27 + 27 unequal charges on the sphere S⁵ with the logarithmic repulsion −ln r

54 classical particles lie on the unit sphere in ℝ⁶: 27 of kind A with charge q = 1 and 27 of kind B with charge q = 4. A pair at chord distance r has the energy qq′ times −ln r. Enclose the lowest total energy E₀.

Bounds are rounded outwards (lower ones down, upper ones up). Unless stated otherwise, gaps come from the printed bounds.

With t = x·y = 1 − r²/2, two unit charges have f(t) = −½ ln(2 − 2t). The zonal polynomials of S⁵ are P₁ = t, P₂ = (6t² − 1)/5, P₃ = (8t³ − 3t)/5, P₄ = (80t⁴ − 48t² + 3)/35, … By the addition theorem, Σ_ij z_i z_j P_k(t_ij) ≥ 0 for any weights z.

First take z = q. Then any h = Σ c_k P_k ≤ f with c₁, c₂, … ≥ 0 gives E₀ ≥ [18225c₀ − 459h(1)]/2, as Σq = 135 and Σq² = 459. That is the Delsarte–Yudin problem for M = 675/17 ≈ 39.706 equal particles. If their low multipoles vanished, a particle's partners would have Σ t^j = M⟨t^j⟩ − 1, with the uniform average ⟨t^j⟩, that is −1, 5.6176, −1, 1.4816, −1, … The best h of degree m touches f at the nodes t of their Gauss or Radau rule, with weights w, and proves 229.5 Σ w f. The table uses the unrounded t and w.
m | t (w) | f(t) | lower bound
1 | −0.026 (38.71) | −0.3593 | −3192
2 | −1 (5.11), 0.122 (33.59) | −0.6931, −0.2813 | −2982
3 | −0.460 (16.8), 0.307 (21.91) | −0.5358, −0.1632 | −2886.1
4 | −1 (0.89), −0.364 (18.51), 0.343 (19.3) | −0.6931, −0.5018, −0.1363 | −2877.11

A single h touches f at the same t for all pairs, whatever their charges. Instead give pairs of the kinds a and b their own h_ab = c_ab + Σ G_k[a, b] P_k ≤ f. If the matrices G_k are positive semidefinite, each multipole term T_k = ½ Σ_ij q_i q_j G_k[a_i, a_j] P_k(t_ij) is nonnegative, and E is a constant plus Σ_pairs qq′(f − h_ab) + Σ T_k. A certificate of degree 4, checked in interval arithmetic, is
h_AA = −0.297288 + 0.58572 P₁ + 0.28647 P₂ + 0.16594 P₃ + 0.06933 P₄
h_AB = −0.297638 + 0.57583 P₁ + 0.26926 P₂ + 0.13343 P₃ + 0.04448 P₄
h_BB = −0.299274 + 0.56611 P₁ + 0.25309 P₂ + 0.1094 P₃ + 0.02854 P₄
The G_k pass an exact positivity test, with determinants 1.8×10⁻⁶, 1.7×10⁻⁶, 0.00035, 2.1×10⁻⁷. The constant is qq′c_ab for each pair, less ½q² Σ_k G_k[a, a] for each particle:
E₀ ≥ 351 × (−0.297288) + 2916 × (−0.297638) + 5616 × (−0.299274) − 13.5 × 1.10746 − 216 × 0.95714 = −2874.67623.

Semidefinite programs give the best certificates. The middle columns are the dual optimum's nearest shell with at least 0.05 partners, as t (partners), and are uncertified.
degree | A around A | A around B | B around B | lower bound | seconds
1 | 0.01 (26) | −0.012 (27) | −0.035 (26) | −3192 | 0.08
2 | 0.184 (23.29) | 0.146 (22.99) | 0.106 (22.76) | −2982 | 0.1
4 | 0.54 (15.85) | 0.404 (9.75) | 0.292 (15.13) | −2874.67 | 0.2
5 | 0.639 (6.53) | 0.424 (11.09) | 0.285 (14.74) | −2872.98 | 0.3
6 | 0.608 (9.79) | 0.437 (8.96) | 0.288 (15.24) | −2872.71 | 0.3
10 | 0.619 (9.75) | 0.436 (8.6) | 0.29 (15.24) | −2872.527 | 0.5
18 | 0.619 (9.75) | 0.436 (8.6) | 0.29 (15.24) | −2872.527 | 0.9

The best of 412 numerical descents has its nearest pairs in these ranges (up to four in a row).
pairs | t (partners) | energy of all such pairs
A around A | 0.25 (16), −0.5 (10) | −117.9466
A around B | 0.5 (10), −0.25 (16), −1 (1) | −866.5351
B around B | 0.25 (16), −0.5 (10) | −1887.1450
So −2872.527 ≤ E₀ ≤ −2871.626. Relative to the correlation energy (the 280.8 saved over random positions), the gap is 2.0% with a single h of degree 4, and with matrices 114% at degree 1, 39% at 2, 1.1% at 4, 0.48% at 5, 0.39% at 6, 0.32% at 10 and 0.32% at 18.

From unrounded values, the last gap comes from f − h on AB pairs (42%), f − h on BB pairs (25%), T₆ (19%), T₅ (12%) and other terms, each no larger (2% in all). In the degree-18 certificate, the top eigenvectors of G₁, G₂, …, times the charges, weight a B 3.91, 3.62, 3.01, 2.09, 0.79, −0.49 times as much as an A, against the charge ratio 4.